Casimir bounds for a Heisenberg magnet on the infinite square lattice of coupled ladders

Site i has spin sᵢ and spin vector Sᵢ (ħ = 1), for which its name also stands. Letters name the sites of a cell, subscripts give the cell's coordinates, and H is the sum of h over all translations. Enclose the ground-state energy per cell, e₀, for
  (a) h = a₀₀·b₀₀ + a₁₀·b₀₀ + a₀₀·a₀₁ + b₀₀·b₀₁, with all spins 5/2
  (b) h = 4a₀₀·b₀₀ + a₁₀·b₀₀ + 4a₀₀·a₀₁ + 4b₀₀·b₀₁, with all spins 1/2
  (c) h = a₀₀·b₀₀ + a₁₀·b₀₀ + a₀₀·a₀₁ + b₀₀·b₀₁, with all spins 1
  (d) h = 2a₀₀·b₀₀ + a₁₀·b₀₀ + 2a₀₀·a₀₁ + 2b₀₀·b₀₁, with all spins 1

(a) Giving each term its own lowest eigenvalue, e₀ ≥ −35. Larger blocks can do better, and the addition of angular momenta solves some of them. Translates of a term count as the same term.

If the spins of two groups of sites add up to p ≥ q, the scalar product of their spin vectors is at least −q(p + 1). Allowing stars (a site with some of its neighbours), write h as the sum of the left sides in
  (1/2)a₁₁·(a₁₀ + b₀₁ + b₁₁ + a₁₂) ≥ −(1/2)·(5/2)·11 = −55/4
  (1/2)b₀₁·(b₀₀ + a₀₁ + a₁₁ + b₀₂) ≥ −55/4
The shared terms add up: (1/2)·2 = 1 for a₀₀·a₀₁, b₀₀·b₀₁; 1/2 + 1/2 = 1 for a₁₀·b₀₀, a₀₀·b₀₀. So e₀ ≥ −55/2 = −27.5. Allowing bipartite blocks (two groups with every bond between them) gains nothing.

For an upper bound, take the state, repeated under the translations (x, y) with y even, with
  a₀₀ᶻ = b₀₁ᶻ = 5/2, a₀₁ᶻ = b₀₀ᶻ = −5/2
A bond between separate factors of the state gives ⟨Sᵢᶻ⟩⟨Sⱼᶻ⟩. Two cells give e₀ ≤ [(5/2)·(−5/2) + (−5/2)·(5/2) + (5/2)·(−5/2) + (−5/2)·(5/2) + (−5/2)·(5/2) + (5/2)·(−5/2) + (−5/2)·(5/2) + (5/2)·(−5/2)]/2 = −25.

Hence −27.5 ≤ e₀ ≤ −25, a gap of 10% of the trial energy's depth below the spectrum's mean (at 0).

(b) Term by term, e₀ ≥ −39/4.

Allowing stars, write h as the sum of the left sides in
  a₀₁·(a₀₀ + b₀₁ + a₀₂) ≥ −(1/2)·(5/2) = −5/4
  a₁₁·(a₁₀ + b₀₁ + b₁₁ + a₁₂) ≥ −(1/2)·3 = −3/2
  2b₀₁·(b₀₀ + a₀₁ + b₀₂) ≥ −2·(1/2)·(5/2) = −5/2
Here 1·2 + 1·2 = 4 for a₀₀·a₀₁; 1 + 1 + 2 = 4 for a₀₀·b₀₀; 2·2 = 4 for b₀₀·b₀₁. So e₀ ≥ −21/4 = −5.25. Allowing bipartite blocks gains nothing.

For an upper bound, take the state, repeated under the translations (x, y) with y even, with
  b₀₀ + a₀₁ (spin 1) and a₀₀ + b₀₁ (spin 1) coupled to spin 0, with scalar product −2
In a group of sites at its largest spin p, Sᵢ acts as sᵢ/p times the group's spin, and an inner bond gives sᵢsⱼ. Two cells give e₀ ≤ [4·(−1/2) + 4·(−1/2) + 4·(−1/2) + 4·(−1/2)]/2 = −4.

Hence −5.25 ≤ e₀ ≤ −4, a gap of 31% of the trial energy's depth below the spectrum's mean (at 0).

(c) Term by term, e₀ ≥ −8.

Allowing stars, write h as the sum of the left sides in
  (1/2)a₁₁·(a₁₀ + b₀₁ + b₁₁ + a₁₂) ≥ −(1/2)·1·5 = −5/2
  (1/2)b₀₁·(b₀₀ + a₀₁ + a₁₁ + b₀₂) ≥ −5/2
Here (1/2)·2 = 1 for a₀₀·a₀₁, b₀₀·b₀₁; 1/2 + 1/2 = 1 for a₁₀·b₀₀, a₀₀·b₀₀. So e₀ ≥ −5. Allowing bipartite blocks gains nothing.

For an upper bound, take the state, repeated under the translations (x, y) with y even, with
  a₀₀ᶻ = b₀₁ᶻ = 1, a₀₁ᶻ = b₀₀ᶻ = −1
Two cells give e₀ ≤ [−1 − 1 − 1 − 1 − 1 − 1 − 1 − 1]/2 = −4.

Hence −5 ≤ e₀ ≤ −4, a gap of 25% of the trial energy's depth below the spectrum's mean (at 0).

(d) Term by term, e₀ ≥ −14.

Allowing stars, write h as the sum of the left sides in
  a₁₁·(a₁₀ + b₀₁ + b₁₁ + a₁₂) ≥ −1·5 = −5
  b₀₁·(b₀₀ + a₀₁ + b₀₂) ≥ −1·4 = −4
Here 1·2 = 2 for a₀₀·a₀₁, b₀₀·b₀₁; 1 + 1 = 2 for a₀₀·b₀₀. So e₀ ≥ −9. Allowing bipartite blocks gains nothing.

For an upper bound, take the state, repeated under the translations (x, y) with y even, with
  a₀₀ᶻ = b₀₁ᶻ = 1, a₀₁ᶻ = b₀₀ᶻ = −1
Two cells give e₀ ≤ [2·(−1) − 1 + 2·(−1) + 2·(−1) + 2·(−1) − 1 + 2·(−1) + 2·(−1)]/2 = −7.

Hence −9 ≤ e₀ ≤ −7, a gap of 29% of the trial energy's depth below the spectrum's mean (at 0).